Casimir bounds for Ni₇ as an elongated triangular pyramid

All 7 sites are Ni²⁺ (s = 1). H = Σ J Sᵢ·Sⱼ over 12 bonds (model values, cm⁻¹):
J = 20 on 1–3, 1–4, 2–7, 3–6, 4–6
J = 12 on 1–2, 1–7, 2–3, 2–5, 3–7, 4–5, 5–6
Bound E₀, the lowest of its 2187 energies, by splitting H into solvable pieces.

Bounds are rounded outwards (lower ones down, upper ones up). Gaps, the slack and its shares come from the printed numbers.

If H is a sum of pieces, E₀ is at least the sum of their lowest eigenvalues. S(A) sums the spins on the sites A, so S(A)² = Σ s(s+1) + 2Σ Sᵢ·Sⱼ. Two such spins of sizes a and b, coupled to c (written a ⊗ b → c), have S(A)·S(B) = [c(c+1) − a(a+1) − b(b+1)]/2. Images are under (1 3)(4 6).

Minimizing each bond, E₀ ≥ −7×12×1×(1 + 1) − 5×20×1×(1 + 1) = −368. That would need S₁·S(2,3,4,7) = −4×2 = −8, below its minimum −5.

A star is a site with some of its neighbours. A linear program shares the couplings among stars:
  12 S₂·S(1,3,5,7) ≥ −12×1×(4 + 1) = −60
  10 S₁·S(3,4,7) ≥ −10×1×(3 + 1) = −40; likewise S₃·S(1,6,7)
  10 S₄·S(1,5,6) ≥ −10×1×(3 + 1) = −40; likewise S₆·S(3,4,5)
  2 S₅·S(4,6) ≥ −2×1×(2 + 1) = −6
  2 S₇·S(1,2) ≥ −2×1×(2 + 1) = −6; likewise S₇·S(2,3)
  4 S₂·S₇ ≥ −4×1×(1 + 1) = −8
Pairs in several pieces get their full J: 2×10 = 20 on 1–3, 1–4, 4–6; 10 + 2 = 12 on 1–7, 4–5; 12 + 4 + 2×2 = 20 on 2–7 (and pairs equivalent by symmetry). So E₀ ≥ −60 − 2×40 − 2×40 − 6 − 2×6 − 8 = −246. No weights do better: ⟨Sᵢ·Sⱼ⟩ = −1 on 1–2, 1–7, 2–3, 2–5, 3–7, 4–6; −1.5 on 1–3, 1–4, 3–6, 4–5, 5–6; −2 on 2–7 obeys all such inequalities at this energy. But it makes S(1,2,3,7)² = 8 + 2×(−4×1 − 1.5 − 2) = −7, below its minimum 0.

Adding triangles and tetrahedra:
  6 S(1,2,3,7)² ≥ 0
  10 S₄·S(1,5,6) ≥ −10×1×(3 + 1) = −40; likewise S₆·S(3,4,5)
  4 S₁·S(3,4) ≥ −4×1×(2 + 1) = −12; likewise S₃·S(1,6)
  8 S₂·S(5,7) ≥ −8×1×(2 + 1) = −24
  2 S₅·S(2,4) ≥ −2×1×(2 + 1) = −6; likewise S₅·S(2,6)
  6 S₁·S₄ ≥ −6×1×(1 + 1) = −12; likewise S₃·S₆
Pairs in several pieces get their full J: 12 + 2×4 = 20 on 1–3; 10 + 6 + 4 = 20 on 1–4; 8 + 2×2 = 12 on 2–5; 12 + 8 = 20 on 2–7; 10 + 2 = 12 on 4–5; 2×10 = 20 on 4–6 (and pairs equivalent by symmetry). Subtract the squares' s(s+1) terms, 24×2 = 48. So E₀ ≥ −2×40 − 2×12 − 24 − 2×6 − 2×12 − 48 = −212. Bicliques such as S(1,2)·S(3,7) gain nothing.

S(A)², S(B)² and S(A)·S(B) commute, so mixed pieces are solvable too, bonded or not:
  8 S₁·S(2,3,4,7) + (4/3) S(2,3,4,7)² is least at 1 ⊗ 3 → 2: 8×(−4) + (4/3)×12 = −16 [2 images]
  8 S₄·S(1,5,6) + (4/3) S(1,5,6)² is least at 1 ⊗ 3 → 2: 8×(−4) + (4/3)×12 = −16 [2 images]
  −(8/3) S₄·S(2,3,7) + (2/3) S(2,3,7)² is least at 1 ⊗ 2 → 3: −(8/3)×2 + (2/3)×6 = −4/3 [2 images]
  2 S₁·S(3,4) ≥ −2×1×(2 + 1) = −6; likewise S₃·S(1,6)
  −(8/3) S₁·S(5,6) + (2/3) S(5,6)² is least at 1 ⊗ 2 → 3: −(8/3)×2 + (2/3)×6 = −4/3 [2 images]
  12 S₂·S(5,7) ≥ −12×1×(2 + 1) = −36
  2 S₄·S(1,6) ≥ −2×1×(2 + 1) = −6; likewise S₆·S(3,4)
Pairs in several pieces get their full J: 8 + 8/3 + 4/3 = 12 on 1–2, 1–7, 4–5; 2×8 + 2×2 = 20 on 1–3, 1–4, 4–6; 8/3 − 8/3 = 0 on 1–5, 2–4, 4–7; 2×8/3 − 2×8/3 = 0 on 1–6; 12 + 2×8/3 + 2×4/3 = 20 on 2–7 (and pairs equivalent by symmetry). Subtract the squares' s(s+1) terms, (76/3)×2 = 152/3. So E₀ ≥ −2×16 − 2×16 − 2×4/3 − 2×6 − 2×4/3 − 36 − 2×6 − 152/3 = −180.

Any state's mean energy bounds E₀ from above. A collinear state with 2, 3, 4 down frustrates 1–7, 2–3, 5–6 and gives −5×20 − 4×12 + 3×12 = −112. In a coupled state Sᵢ acts as gᵢS(A) (projection theorem), with g = 1 at first. Joining A to B adds the energy K times the product S(A)·S(B), where K = Σ J gᵢgⱼ over the bonds between them:
  Align S(1,6) to 2: g = 1/2.
  Align S(3,4) to 2: g = 1/2.
  Align S(5,7) to 2: g = 1/2.
  S(1,6) with S(3,4), 2 ⊗ 2 → 0: product (0 − 6 − 6)/2 = −6, K = 4×20×(1/2)×(1/2) = 20, energy −120.
  S₂ with S(5,7), 1 ⊗ 2 → 1: product (2 − 2 − 6)/2 = −3, K = 12×(1/2) + 20×(1/2) = 16, energy −48.
So E₀ ≤ −120 − 48 = −168, with S = 1 carried by S(2,5,7).

method | certified E₀ | relative gap to −171.30
12 bonds | ≥ −368.00 | 115%
+ 49 stars | ≥ −246.00 | 44%
+ 6 triangles and tetrahedra | ≥ −212.00 | 24%
+ 6 bicliques | ≥ −212.00 | 24%
13 pieces as above | ≥ −180.00 | 5.1%
SDP, ⟨O†O⟩ ≥ 0 for O linear in the spins (13 moments, <0.1 s) | ≥ −229.38 | 34%
SDP, O quadratic (140 moments, <0.1 s) | ≥ −173.72 | 1.4%
collinear | ≤ −112.00 | 35%
coupled | ≤ −168.00 | 1.9%
diagonalization (blocks ≤ 105, <0.1 s) | −171.31 to −171.30 | 0

Uncertified ⟨Sᵢ·Sⱼ⟩, averaged over images, in the ground state (coupled state in brackets): −0.125 (0.000) on 1–2, −1.413 (−1.500) on 1–3, −1.525 (−1.500) on 1–4, 0.059 (0.000) on 1–7, −1.291 (−1.500) on 2–5, −1.633 (−1.500) on 2–7, −0.169 (0.000) on 4–5, −1.413 (−1.500) on 4–6. The last split's slack, −171.3 + 180 = 8.7, divides among its pieces by how far their means in that state (from unrounded correlations) exceed their minima:
piece | mean | minimum | share with images
8 S₄·S(1,5,6) + (4/3) S(1,5,6)² | −14.35 | −16 | 38%
−(8/3) S₁·S(5,6) + (2/3) S(5,6)² | −0.51 | −4/3 | 19%
8 S₁·S(2,3,4,7) + (4/3) S(2,3,4,7)² | −15.18 | −16 | 19%
12 S₂·S(5,7) | −35.09 | −36 | 10%
−(8/3) S₄·S(2,3,7) + (2/3) S(2,3,7)² | −0.97 | −4/3 | 8%
2 S₁·S(3,4) | −5.88 | −6 | 3%
2 S₄·S(1,6) | −5.88 | −6 | 3%

Diagonalization finds S = 1 for the ground state. It puts other total spins, led by 0, above −164.42, so at least 6.88 cm⁻¹ higher.